Two qubits with XY exchange, and two modes with rotating-wave and transverse coupling

With Pauli matrices X, Y, Z and untruncated oscillators a and b, in units of a's quantum,
H = Z₁ + Z₂ − 0.5(X₁X₂ + Y₁Y₂) + a†a + 0.5b†b + [(0.5X₁ − 0.5iY₁)a† + h.c.] + (0.4X₁ + 0.2X₂)(b + b†).
Bound the ground energy E from below, by sums of squares and by constraints on the ground state's moments.

Bounds are rounded outwards (lower ones down, upper ones up). Gaps and percentages come from the printed numbers, unless stated otherwise.

H is real and commutes with Z₁Z₂(−1)^(a†a + b†b). A Ritz state with up to 12 quanta gives E ≤ −2.26721918, which is S ≈ 0.267 below the uncoupled level at −2.000. Dropping the squares A†A with A = 0.5X₁ − 0.5iY₁ + a and 0.5A†A with A = 0.8X₁ + 0.4X₂ + b leaves −0.9 + 0.5Z₁ + Z₂ − 0.82X₁X₂ − 0.5Y₁Y₂, so E ≥ −2.4338, a gap of 0.62 S.

Any other squares A†A may be dropped too, if what remains acts on the qubits alone. Letting A combine a, a†, b, b† and qubit operators of the same symmetry gives −2.3090, closing 75% of that gap. Further terms in A, the best pair first, with the runners-up in brackets:
Z₁b and Z₁b†: −2.2818, 91% closed (in their place, the pair with Z₁Z₂a would reach about −2.2835 and that with Z₁Z₂b −2.2848).
Z₁Z₂a and Z₁Z₂a†: −2.2781, 93% closed (in their place, the pair with iY₁X₂b would reach about −2.2792 and that with Z₂a −2.2794).
X₁X₂b and X₁X₂b†: −2.2762, 95% closed (in their place, the pair with iY₁X₂b would reach about −2.2762 and that with Y₁Y₂b −2.2777).
Z₂b and Z₂b†: −2.2753, 95% closed (in their place, the pair with Z₂a would reach about −2.2754 and that with iX₁Y₂a −2.2754).
iY₁X₂b and iY₁X₂b†: −2.2747, 96% closed (in their place, the pair with Z₂a would reach about −2.2747 and that with Z₁a −2.2747).

Pruned and rounded, such a certificate is H = R + Σ Qᵢⱼvᵢ†vⱼ, with Q positive semidefinite and given by its lower triangle:
v = (X₁, iY₁, X₂, iY₂, Z₁X₂, iZ₁Y₂, a, a†, Z₁b, Z₁b†),
Q = [0.341; −0.313, 0.485; −0.064, −0.019, 0.147; 0.072, −0.056, −0.106, 0.095; −0.106, 0.09, 0.166, −0.151, 0.348; 0.082, −0.054, −0.144, 0.126, −0.288, 0.244; 0.513, −0.427, 0.018, −0.003, −0.008, −0.002, 0.978; −0.013, 0.073, −0.018, −0.003, 0.008, −0.002, 0, 0.022; −0.077, 0.354, −0.052, −0.042, 0.114, −0.072, 0.004, 0.094, 0.465; −0.077, 0.046, 0.052, −0.042, 0.086, −0.072, −0.094, −0.004, 0, 0.035].
Expanding reproduces H's terms with oscillators, for example:
X₁a: 0.513 − 0.013 = 0.5
iY₁a: 0.427 + 0.073 = 0.5
X₁b: 0.354 + 0.046 = 0.4
X₂b: 0.114 + 0.086 = 0.2
a†a: 0.978 + 0.022 = 1
b†b: 0.465 + 0.035 = 0.5
X₂a: 0.018 − 0.018 = 0
iY₂a: 0.003 − 0.003 = 0
iY₁b: 0.077 − 0.077 = 0
iY₂b: 0.072 − 0.072 = 0
What remains is R = −1.717 − 0.21Z₁ + 0.212Z₂ − 0.552(X₁X₂ + Y₁Y₂) − 0.59Z₁Z₂, whose lowest eigenvalue gives E ≥ −2.309. This short version closes 75% of the first gap.

Allowing every A that is linear in the oscillators is the same as minimizing ⟨H⟩ over moments of degree 2 with all ⟨A†A⟩ ≥ 0, and gives −2.2719. An eigenstate also has ⟨[H, O]⟩ = 0, which that optimum violates. Of the most violated cases, these four gain most, with shares from unrounded bounds:
[H, X₁Z₂b] = −0.4Z₂ − 0.2iX₁Y₂ + iY₂b − 0.5X₁Z₂b + 2iY₁Z₂b + Z₁Z₂ab − Z₁Z₂a†b − 0.4i(X₁Y₂b² + X₁Y₂b†b) has the mean −0.041. Imposed alone, it closes 11% of what is left.
[H, Z₁X₂b] = −0.2Z₁ − 0.4iY₁X₂ + iY₁b − 0.5Z₁X₂b + 2iZ₁Y₂b − X₁X₂ab + X₁X₂a†b − i(Y₁X₂ab + Y₁X₂a†b) − 0.8i(Y₁X₂b² + Y₁X₂b†b) has the mean −0.048. Imposed alone, it closes 8.7% of what is left.
[H, X₂b] = −0.2 − 0.4X₁X₂ − 0.5X₂b + 2iY₂b + iY₁Z₂b has the mean −0.026. Imposed alone, it closes 6.1% of what is left.
[H, iY₂a] = −0.5iX₁Y₂ − 0.5Y₁Y₂ + 2X₂a − iY₂a + X₁Z₂a − 0.4(Z₂ab + Z₂b†a) has the mean 0.037. Imposed alone, it closes 6.0% of what is left.
A ground state has ⟨O†[H, O]⟩ ≥ 0 as well, since O cannot lower its energy. The cases that limit the fourth moments are
O = a²: ⟨X₁a†²a − iY₁a†²a + 2a†²a²⟩ ≤ 0.
O = ab: ⟨0.4X₁a†b†a + 0.2X₂a†b†a + 0.5X₁a†b†b − 0.5iY₁a†b†b + 1.5a†b†ab⟩ ≤ 0.
O = b²: ⟨0.8X₁b†²b + 0.4X₂b†²b + b†²b²⟩ ≤ 0.

In the table O runs over the products whose commutator fits the degree, and ⟨Oᵢ†[H, Oⱼ]⟩ is a positive matrix.
constraints | moments | lower bound | gap/S | time
degree 2: squares | 65 | −2.2719 | 0.018 | 20 ms
and [H, O] | 65 | −2.2690 | 0.0067 | 20 ms
and O†[H, O] | 65 | −2.2690 | 0.0067 | 50 ms
degree 4: squares alone | 291 | −2.2719 | 0.018 | 0.3 s
and O†[H, O] for O = a², ab, b² | 291 | −2.26785 | 0.0024 | 0.2 s
and [H, O] | 291 | −2.26736 | 5.3e-4 | 0.3 s
and O†[H, O] | 291 | −2.26721923 | 1.9e-7 | 1 s
Squares of degree 4 alone gain nothing, as their quartic terms cannot cancel. The solver's residuals are bounded with the ground state's ‖aᵏψ‖ ≤ 1 and ‖bᵏψ‖ ≤ 1.2ᵏ, which follow from taking those powers for O. Maximizing ⟨H⟩ under the last row's constraints gives E ≤ −2.2657 with no trial state.

With ⟨H⟩ held below the Ritz bound, the sixth row encloses these moments of the equal mixture of ground states:
moment | first row's optimum (uncertified) | proved
⟨Z₁⟩ | −0.637 | [−0.641, −0.635]
⟨Z₂⟩ | −0.824 | [−0.823, −0.820]
⟨X₁X₂⟩ | 0.389 | [0.379, 0.384]
⟨Y₁Y₂⟩ | 0.067 | [0.077, 0.080]
⟨X₁a⟩ | −0.237 | [−0.235, −0.231]
⟨iY₁a⟩ | −0.039 | [−0.036, −0.034]
⟨X₁b⟩ | −0.708 | [−0.691, −0.685]
⟨X₂b⟩ | −0.532 | [−0.528, −0.523]
⟨a²⟩ | 0.099 | [0.098, 0.100]